Five strictly correlated dipoles in a row of three Gaussian dots

On a continuous line, the density ρ is a sum of normalized peaks, with weights 2.1 for exp(−x²), 1.9 for exp(−0.5(x − 3)²) and 1 for exp(−2(x − 6)²). Pairs at distance d repel with w = 1/d³. V is the least mean repulsion of any plan, a joint distribution of the five positions with density ρ.

Bounds on the repulsion are rounded outwards (lower ones down, upper ones up), but the terms of a sum to the nearest. Gaps come from the printed numbers.

Let N(x) be the mean number to the left of x. For falling, convex w, Seidl's plan is optimal (Colombo, De Pascale and Di Marino): draw t uniformly from (0, 1), and put the dipoles where N(x) = t, t + 1, t + 2, t + 3 and t + 4. It keeps the count in every interval as steady as whole numbers allow. Here the dipoles' territories meet at x = −0.04, 1.04, 2.93 and 5.09.

To bound its energy, cut t into K equal slices. Since w is convex, a pair's mean repulsion in a slice is at least w at its mean distance (Jensen), and at most the chord of w there, drawn across all distances that the positions' ranges allow (w at the least, if they are unbounded). For K = 5, with the chords from unrounded positions:
t | ranges of the positions | mean positions | repulsion ≥ | ≤
0 to 0.2 | −∞ to −0.93, −0.04 to 0.12, 1.04 to 1.52, 2.93 to 3.20, 5.09 to 5.60 | −1.257, 0.040, 1.269, 3.066, 5.383 | 0.458 + 0.062 + 0.012 + 0.003 + 0.539 + 0.036 + 0.007 + 0.172 + 0.014 + 0.080 ≥ 1.38 | 2.79
0.2 to 0.4 | −0.93 to −0.62, 0.12 to 0.30, 1.52 to 2.01, 3.20 to 3.48, 5.60 to 5.88 | −0.76, 0.21, 1.78, 3.34, 5.74 | 1.096 + 0.061 + 0.015 + 0.004 + 0.258 + 0.033 + 0.006 + 0.263 + 0.016 + 0.072 ≥ 1.82 | 2.48
0.4 to 0.6 | −0.62 to −0.40, 0.30 to 0.49, 2.01 to 2.37, 3.48 to 3.80, 5.88 to 6.13 | −0.51, 0.39, 2.20, 3.64, 6.00 | 1.372 + 0.050 + 0.014 + 0.004 + 0.169 + 0.029 + 0.006 + 0.335 + 0.018 + 0.076 ≥ 2.07 | 2.73
0.6 to 0.8 | −0.40 to −0.22, 0.49 to 0.72, 2.37 to 2.66, 3.80 to 4.25, 6.13 to 6.42 | −0.306, 0.603, 2.519, 4.011, 6.267 | 1.331 + 0.044 + 0.012 + 0.004 + 0.142 + 0.025 + 0.006 + 0.301 + 0.019 + 0.087 ≥ 1.97 | 2.61
0.8 to 1 | −0.22 to −0.04, 0.72 to 1.04, 2.66 to 2.93, 4.25 to 5.09, 6.42 to ∞ | −0.13, 0.87, 2.80, 4.63, 6.70 | 1.000 + 0.040 + 0.009 + 0.003 + 0.139 + 0.019 + 0.005 + 0.163 + 0.017 + 0.113 ≥ 1.50 | 2.36

Averaging over the slices, with the last upper bound standing for V in gap/V:
K | V ≥ | V ≤ | gap/V | time
1 | 1.59 | no bound | – | 0.02 s
2 | 1.65 | 12.08 | 586% | 0.03 s
5 | 1.748 | 2.594 | 48% | 0.05 s
20 | 1.777 | 1.828 | 2.9% | 0.2 s
100 | 1.77965 | 1.78215 | 0.14% | 0.9 s
500 | 1.779809 | 1.779966 | 0.0088% | 5 s

The dual certificate is the Kantorovich potential u, whose slope at x is the leftward force from the other dipoles when one is at x. With u(−∞) = 0, uncertified and from unrounded positions:
x | ρ | N(x) | the others | u′ | u
−1.5 | 0.12 | 0.036 | 0.0, 1.1, 3.0, 5.2 | 0.69 | 0.39
−1 | 0.44 | 0.165 | 0.1, 1.4, 3.2, 5.5 | 2.19 | 1.04
−0.5 | 0.92 | 0.504 | 0.4, 2.2, 3.6, 6.0 | 4.73 | 2.81
0 | 1.2 | 1.053 | −1.4, 1.2, 3.0, 5.3 | 0.94 | 4.71
0.5 | 0.96 | 1.608 | −0.4, 2.4, 3.8, 6.1 | −4.46 | 3.29
1 | 0.54 | 1.978 | −0.1, 2.9, 5.0, 7.0 | −2.11 | 1.58
1.5 | 0.37 | 2.191 | −0.9, 0.1, 3.2, 5.6 | −0.52 | 0.97
2 | 0.48 | 2.397 | −0.6, 0.3, 3.5, 5.9 | 0.23 | 0.92
2.5 | 0.67 | 2.686 | −0.3, 0.6, 4.0, 6.2 | 0.38 | 1.10
3 | 0.76 | 3.050 | −1.4, 0.0, 1.1, 5.3 | −0.19 | 1.16
3.5 | 0.67 | 3.414 | −0.6, 0.3, 2.0, 5.9 | −0.60 | 0.96
4 | 0.46 | 3.699 | −0.3, 0.6, 2.5, 6.3 | −0.54 | 0.65
4.5 | 0.25 | 3.874 | −0.2, 0.8, 2.8, 6.6 | −0.19 | 0.47
5 | 0.21 | 3.980 | −0.1, 1.0, 2.9, 7.0 | 0.01 | 0.44
5.5 | 0.52 | 4.147 | −1.0, 0.1, 1.4, 3.1 | −0.11 | 0.38
6 | 0.81 | 4.497 | −0.5, 0.4, 2.2, 3.6 | −0.11 | 0.33
6.5 | 0.49 | 4.841 | −0.2, 0.8, 2.7, 4.4 | −0.17 | 0.26
7 | 0.11 | 4.977 | −0.1, 1.0, 2.9, 5.0 | −0.20 | 0.16

Moving the peaks, with their shapes fixed (K = 200):
centres | V ≥ | V ≤
0, 1.5, 3 | 6.4050 | 6.4069
0, 2.25, 4.5 | 2.88102 | 2.88199
0, 4.5, 9 | 1.36079 | 1.36148
0, 6, 12 | 1.30156 | 1.30237